Three Coulomb attractions of strengths 1, 6 and 2 between masses 2, 3 and 3

In the 3D continuum (ħ = 1), three particles with masses 2, 3 and 3 have
H = p₁²/4 + p₂²/6 + p₃²/6 − 1/r₁₂ − 6/r₁₃ − 2/r₂₃.
E is the bottom of the spectrum at zero total momentum, with no exchange symmetry imposed.

Final and intermediate bounds are rounded outwards (lower ones down, upper ones up), with their coefficients rounded in the safe direction and the minima after the result to the nearest. Gaps come from the printed bounds.

1. Pairs. If the momentum k is conjugate to a separation r, then ak² − g/r is a hydrogen atom, so at least −g²/(4a). A sum of such terms is at least the sum of their minima. If each particle splits its kinetic energy equally among its pairs, they get a = 5/24, 5/24, 1/6, and E ≥ −(1/(5/24) + 36/(5/24) + 4/(1/6))/4 = −50.4.

2. Pairs at zero total momentum. Each of these momenta is conjugate to its pair's separation, and is squared using p₁ + p₂ + p₃ = 0:
k₁₂ = p₁/4 − 3p₂/4, k₁₂² = p₁²/4 + 3p₂²/4 − 3p₃²/16
k₁₃ = 0.6p₁ − 0.4p₃, k₁₃² = 0.6p₁² − 0.24p₂² + 0.4p₃²
k₂₃ = 7p₂/8 − p₃/8, k₂₃² = −7p₁²/64 + 7p₂²/8 + p₃²/8
The kinetic energy is at least 0.114k₁₂² + 0.406k₁₃² + 0.204k₂₃², term by term:
p₁²: (1/4)·0.114 + 0.6·0.406 − (7/64)·0.204 ≤ 1/4
p₂²: (3/4)·0.114 − 0.24·0.406 + (7/8)·0.204 ≤ 1/6
p₃²: −(3/16)·0.114 + 0.4·0.406 + (1/8)·0.204 ≤ 1/6
So E ≥ −(1/0.114 + 36/0.406 + 4/0.204)/4 ≥ −29.27.

3. Local energy. The positive ψ = exp(−1.2r₁₂ − 7.2r₁₃ − 3r₂₃) cancels every 1/r, and by Barta's inequality E is at least the least value of
Hψ/ψ = −0.6 − 21.6 − 3 − 4.32·cos θ₁ − 1.2·cos θ₂ − 7.2·cos θ₃,
where θᵢ is the triangle's angle at i. With unit vectors eᵢ along the opposite sides, taken round the triangle, Σ wᵢ cos θᵢ = w₁w₂w₃(Σ 1/wᵢ² − |Σ eᵢ/wᵢ|²)/2. Here that vector's length is at least 5/6 − 5/36 − 25/108 ≥ 0, so the cosine terms are largest on a line with particle 2 in the middle, where they give 7.2 + 4.32 − 1.2 = 10.32. So E ≥ −35.52.

4. A trial state. Any state's mean energy bounds E from above. Put r₁₂ = x + y, r₁₃ = x + z, r₂₃ = y + z, with volume r₁₂r₁₃r₂₃ dx dy dz. For the weight exp(−αx − βy − γz), let Π = αβγ. In units of 1/Π³, the overlap (the integral of 1) is 2(α + β + γ)(αβ + αγ + βγ) − 4Π, and the integral of 1/r₁₂ is 2α²β² + (α + β + γ)Π. By parts, ψ = e^(−F) has ⟨p²⟩ = ⟨∇²F⟩/2. Take ψ = exp(−r₁₂ − 7r₁₃/2 − 3r₂₃/2).
ψ² has (α, β, γ) = (9, 5, 10), Π = 450 and overlap 2·24·185 − 4·450 = 7080. 1/r₁₂ gives 2·45² + 10800 = 14850, 1/r₁₃ gives 2·90² + 10800 = 27000 and 1/r₂₃ gives 2·50² + 10800 = 15800.
Then p₁² gives 14850 + (7/2)·27000 = 109350, p₂² gives 14850 + (3/2)·15800 = 38550 and p₃² gives (7/2)·27000 + (3/2)·15800 = 118200. The kinetic energy is (1/4)·109350 + (1/6)·38550 + (1/6)·118200 = 106925/2 and the net attraction is 14850 + 6·27000 + 2·15800 = 208450.
Multiplying the exponents by λ gives ⟨H⟩ ≤ 7.5513λ² − 29.442λ. At λ ≈ 1.949, E ≤ −29.442²/(4·7.5513) ≤ −28.69.

Result: −29.27 ≤ E ≤ −28.69. Relative to the trial state's total binding, 28.69, the gaps are 75.7% (equal shares), 2.0% (tuned shares) and 23.8% (local energy). A large basis gives −28.75 (uncertified), 0.52 above the lower bound and 0.06 below the upper.

In the trial state at λ = 1.949, ⟨p₁²⟩ ≈ 58.669, ⟨p₂²⟩ ≈ 20.683 and ⟨p₃²⟩ ≈ 63.417. The pair terms of step 2 then average:
12: 0.114·18.289 − 4.0879 ≈ −2.00, against the minimum −2.19
13: 0.406·55.604 − 6·7.4326 ≈ −22.02, against the minimum −22.17
23: 0.204·19.608 − 2·4.3495 ≈ −4.70, against the minimum −4.90

Second case. Three particles with masses 2, 3 and 3 have
H = p₁²/4 + p₂²/6 + p₃²/6 − 1/r₁₂ − 6/r₁₃ − 4/r₂₃.

1. Pairs. If each particle splits its kinetic energy equally among its pairs, they get a = 5/24, 5/24, 1/6, and E ≥ −(1/(5/24) + 36/(5/24) + 16/(1/6))/4 = −68.4.

2. Pairs at zero total momentum.
k₁₂ = p₁/2 − p₂/2, k₁₂² = p₁²/2 + p₂²/2 − p₃²/4
k₁₃ = 0.7p₁ − 0.3p₃, k₁₃² = 0.7p₁² − 0.21p₂² + 0.3p₃²
k₂₃ = 3p₂/4 − p₃/4, k₂₃² = −3p₁²/16 + 3p₂²/4 + p₃²/4
The kinetic energy is at least 0.0718k₁₂² + 0.381k₁₃² + 0.281k₂₃², term by term:
p₁²: (1/2)·0.0718 + 0.7·0.381 − (3/16)·0.281 ≤ 1/4
p₂²: (1/2)·0.0718 − 0.21·0.381 + (3/4)·0.281 ≤ 1/6
p₃²: −(1/4)·0.0718 + 0.3·0.381 + (1/4)·0.281 ≤ 1/6
So E ≥ −(1/0.0718 + 36/0.381 + 16/0.281)/4 ≥ −41.34.

3. Local energy. The positive ψ = exp(−1.2r₁₂ − 7.2r₁₃ − 6r₂₃) cancels every 1/r, and by Barta's inequality E is at least the least value of
Hψ/ψ = −0.6 − 21.6 − 12 − 4.32·cos θ₁ − 2.4·cos θ₂ − 14.4·cos θ₃,
where θᵢ is the triangle's angle at i. With unit vectors eᵢ along the opposite sides, taken round the triangle, Σ wᵢ cos θᵢ = w₁w₂w₃(Σ 1/wᵢ² − |Σ eᵢ/wᵢ|²)/2. Here that vector's length is at least 5/12 − 5/72 − 25/108 ≥ 0, so the cosine terms are largest on a line with particle 2 in the middle, where they give 14.4 + 4.32 − 2.4 = 16.32. So E ≥ −50.52.

4. A trial state. Take ψ = exp(−r₁₂ − 3r₁₃ − 5r₂₃/2).
ψ² has (α, β, γ) = (8, 7, 11), Π = 616 and overlap 2·26·221 − 4·616 = 9028. 1/r₁₂ gives 2·56² + 16016 = 22288, 1/r₁₃ gives 2·88² + 16016 = 31504 and 1/r₂₃ gives 2·77² + 16016 = 27874.
Then p₁² gives 22288 + 3·31504 = 116800, p₂² gives 22288 + (5/2)·27874 = 91973 and p₃² gives 3·31504 + (5/2)·27874 = 164197. The kinetic energy is (1/4)·116800 + (1/6)·91973 + (1/6)·164197 = 71895 and the net attraction is 22288 + 6·31504 + 4·27874 = 322808.
Multiplying the exponents by λ gives ⟨H⟩ ≤ 7.9636λ² − 35.756λ. At λ ≈ 2.245, E ≤ −35.756²/(4·7.9636) ≤ −40.13.

Result: −41.34 ≤ E ≤ −40.13. Relative to the trial state's total binding, 40.13, the gaps are 70.4% (equal shares), 3.0% (tuned shares) and 25.9% (local energy). A large basis gives −40.28 (uncertified).

In the trial state at λ = 2.245, ⟨p₁²⟩ ≈ 65.205, ⟨p₂²⟩ ≈ 51.345 and ⟨p₃²⟩ ≈ 91.666. The pair terms of step 2 then average:
12: 0.0718·35.359 − 5.5424 ≈ −3.00, against the minimum −3.48
13: 0.381·62.361 − 6·7.8341 ≈ −23.25, against the minimum −23.62
23: 0.281·49.199 − 4·6.9314 ≈ −13.90, against the minimum −14.23

Third case. Three particles with masses 2, 3 and 3 have
H = p₁²/4 + p₂²/6 + p₃²/6 − 2/r₁₂ − 3/r₁₃ − 1/r₂₃.

1. Pairs. If each particle splits its kinetic energy equally among its pairs, they get a = 5/24, 5/24, 1/6, and E ≥ −(4/(5/24) + 9/(5/24) + 1/(1/6))/4 = −17.1.

2. Pairs at zero total momentum.
k₁₂ = 0.4p₁ − 0.6p₂, k₁₂² = 0.4p₁² + 0.6p₂² − 0.24p₃²
k₁₃ = p₁/2 − p₃/2, k₁₃² = p₁²/2 − p₂²/4 + p₃²/2
k₂₃ = 0.6p₂ − 0.4p₃, k₂₃² = −0.24p₁² + 0.6p₂² + 0.4p₃²
The kinetic energy is at least 0.276k₁₂² + 0.349k₁₃² + 0.146k₂₃², term by term:
p₁²: 0.4·0.276 + (1/2)·0.349 − 0.24·0.146 ≤ 1/4
p₂²: 0.6·0.276 − (1/4)·0.349 + 0.6·0.146 ≤ 1/6
p₃²: −0.24·0.276 + (1/2)·0.349 + 0.4·0.146 ≤ 1/6
So E ≥ −(4/0.276 + 9/0.349 + 1/0.146)/4 ≥ −11.783.

3. Local energy. The positive ψ = exp(−2.4r₁₂ − 3.6r₁₃ − 3r₂₃/2) cancels every 1/r, and by Barta's inequality E is at least the least value of
Hψ/ψ = −2.4 − 5.4 − 3/4 − 4.32·cos θ₁ − 1.2·cos θ₂ − 1.8·cos θ₃,
where θᵢ is the triangle's angle at i. With unit vectors eᵢ along the opposite sides, taken round the triangle, Σ wᵢ cos θᵢ = w₁w₂w₃(Σ 1/wᵢ² − |Σ eᵢ/wᵢ|²)/2. Here that vector's length is at least 5/6 − 25/108 − 5/9 ≥ 0, so the cosine terms are largest on a line with particle 2 in the middle, where they give 4.32 + 1.8 − 1.2 = 4.92. So E ≥ −13.47.

4. A trial state. Take ψ = exp(−r₁₂ − 3r₁₃/2 − r₂₃).
ψ² has (α, β, γ) = (5, 4, 5), Π = 100 and overlap 2·14·65 − 4·100 = 1420. 1/r₁₂ gives 2·20² + 1400 = 2200, 1/r₁₃ gives 2·25² + 1400 = 2650 and 1/r₂₃ gives 2·20² + 1400 = 2200.
Then p₁² gives 2200 + (3/2)·2650 = 6175, p₂² gives 2200 + 2200 = 4400 and p₃² gives (3/2)·2650 + 2200 = 6175. The kinetic energy is (1/4)·6175 + (1/6)·4400 + (1/6)·6175 = 13225/4 and the net attraction is 2·2200 + 3·2650 + 2200 = 14550.
Multiplying the exponents by λ gives ⟨H⟩ ≤ 2.32835λ² − 10.2464λ. At λ ≈ 2.200, E ≤ −10.2464²/(4·2.32835) ≤ −11.272.

Result: −11.783 ≤ E ≤ −11.272. Relative to the trial state's total binding, 11.272, the gaps are 51.7% (equal shares), 4.5% (tuned shares) and 19.5% (local energy). A large basis gives −11.306 (uncertified).

Since ⟨k²⟩ ≥ ⟨1/r⟩², step 2 also shows that the true ground state has Σ a(⟨1/r⟩ − g/(2a))² ≤ 11.783 − 11.272 = 0.511. Hence
⟨1/r₁₂⟩ lies within √(0.511/0.276) of 2/(2·0.276), so between 2.26 and 4.99; the trial state has 3.41.
⟨1/r₁₃⟩ lies within √(0.511/0.349) of 3/(2·0.349), so between 3.08 and 5.51; the trial state has 4.11.
⟨1/r₂₃⟩ lies within √(0.511/0.146) of 1/(2·0.146), so between 1.55 and 5.30; the trial state has 3.41.